Inner projections for two particles on a 4-sphere, with van der Waals repulsion

Two spin-½ fermions on the surface of a 4-sphere in ℝ⁵ have H = −½(∇₁² + ∇₂²) + V, with V = 3/r⁶ along the chord r, for unit radius. E is the lowest level of symmetry ³D°, whose states are functions of r times (x₁y₂ − x₂y₁)(z₁ + z₂) + (x₁z₂ − x₂z₁)(y₁ + y₂).

Bounds are rounded outwards (lower ones down, upper ones up). Gaps come from the printed numbers.

Write the state as f(r) times the free state with orbital momenta 1 and 2. On f, H = 7 + K + V, and means ⟨…⟩ have the weight r⁵(4 − r²)³ on [0, 2]. Here Krᵏ = ¼k(k + 12) rᵏ − k(k + 4) rᵏ⁻², so Kr = −5/r + (13/4)r and Kr² = −12 + 7r². Its levels are 0, 7, 16, … ⟨Krᵏ⟩ = 0 and ⟨r⟩ = 1280/1001 give ⟨r⁻¹⟩ = 64/77, ⟨r²⟩ = 12/7, ⟨r³⟩ = 1024/429, ⟨r⁴⟩ = 24/7, ⟨r⁵⟩ = 12288/2431, ⟨r⁶⟩ = 160/21, ⟨r⁷⟩ = 49152/4199, ⟨r⁸⟩ = 128/7, ⟨r⁹⟩ = 65536/2261 and ⟨r¹⁰⟩ = 512/11.

Schwarz's inequality gives V ≥ |g⟩⟨g|/⟨g²/V⟩ for any g. Choosing g = (K − ε)f makes this weaker repulsion solvable: it lifts as many of K's levels above ε as the quadratic form G = ⟨fg⟩ + ⟨g²/V⟩ has negative directions. Try f = 1, with Kf = 0 and 1/V = r⁶/3:
⟨r⁶f²⟩ = ⟨r⁶⟩ = 160/21.
So G = (160/63)ε² − ε, negative from 0 to 0.394. Hence E − 7 ≥ 0.393.

At ε = 1.392, one level must be lifted:
f = 1 − 2.65r + 0.518r²
g = 13.25/r − 7.608 − 4.9237r + 2.904944r²
⟨fg⟩ ≈ ⟨13.25/r − 42.7205 + 22.101r + 12.011805r² − 10.248578r³ + 1.504761r⁴⟩ ≈ −2.15845
⟨g²/V⟩ ≈ ⟨58.520833r⁴ − 67.204r⁵ − 24.198795r⁶ + 50.633345r⁷ − 6.6529354r⁸ − 9.5353818r⁹ + 2.8128999r¹⁰⟩ ≈ 2.15740.
G ≈ −0.00105 < 0, so E − 7 ≥ 1.392. Bazley's projection on 1, 2, 4, 8 and 16 of K's eigenfunctions gives 0.393, 0.880, 1.369, 1.4243 and 1.428346.

Building f from the first n of 1, r, r², …, with Rayleigh–Ritz in r, r², r³, …, encloses E − 7. Gaps are relative to V's shift of this level, about 1.43.
n | lower | upper | gap | time
2 | 1.13 | 1.63 | 35% | 10 ms
3 | 1.392 | 1.461 | 4.8% | 10 ms
4 | 1.411 | 1.460 | 3.4% | 20 ms
6 | 1.4242 | 1.4315 | 0.51% | 20 ms
8 | 1.4273 | 1.4299 | 0.18% | 30 ms
12 | 1.42832 | 1.42847 | 0.010% | 70 ms
16 | 1.4284001 | 1.4284101 | 0.00070% | 0.11 s
24 | 1.42840562 | 1.42840573 | 7.7×10⁻⁶% | 0.25 s
So 8.42840562 ≤ E ≤ 8.42840573.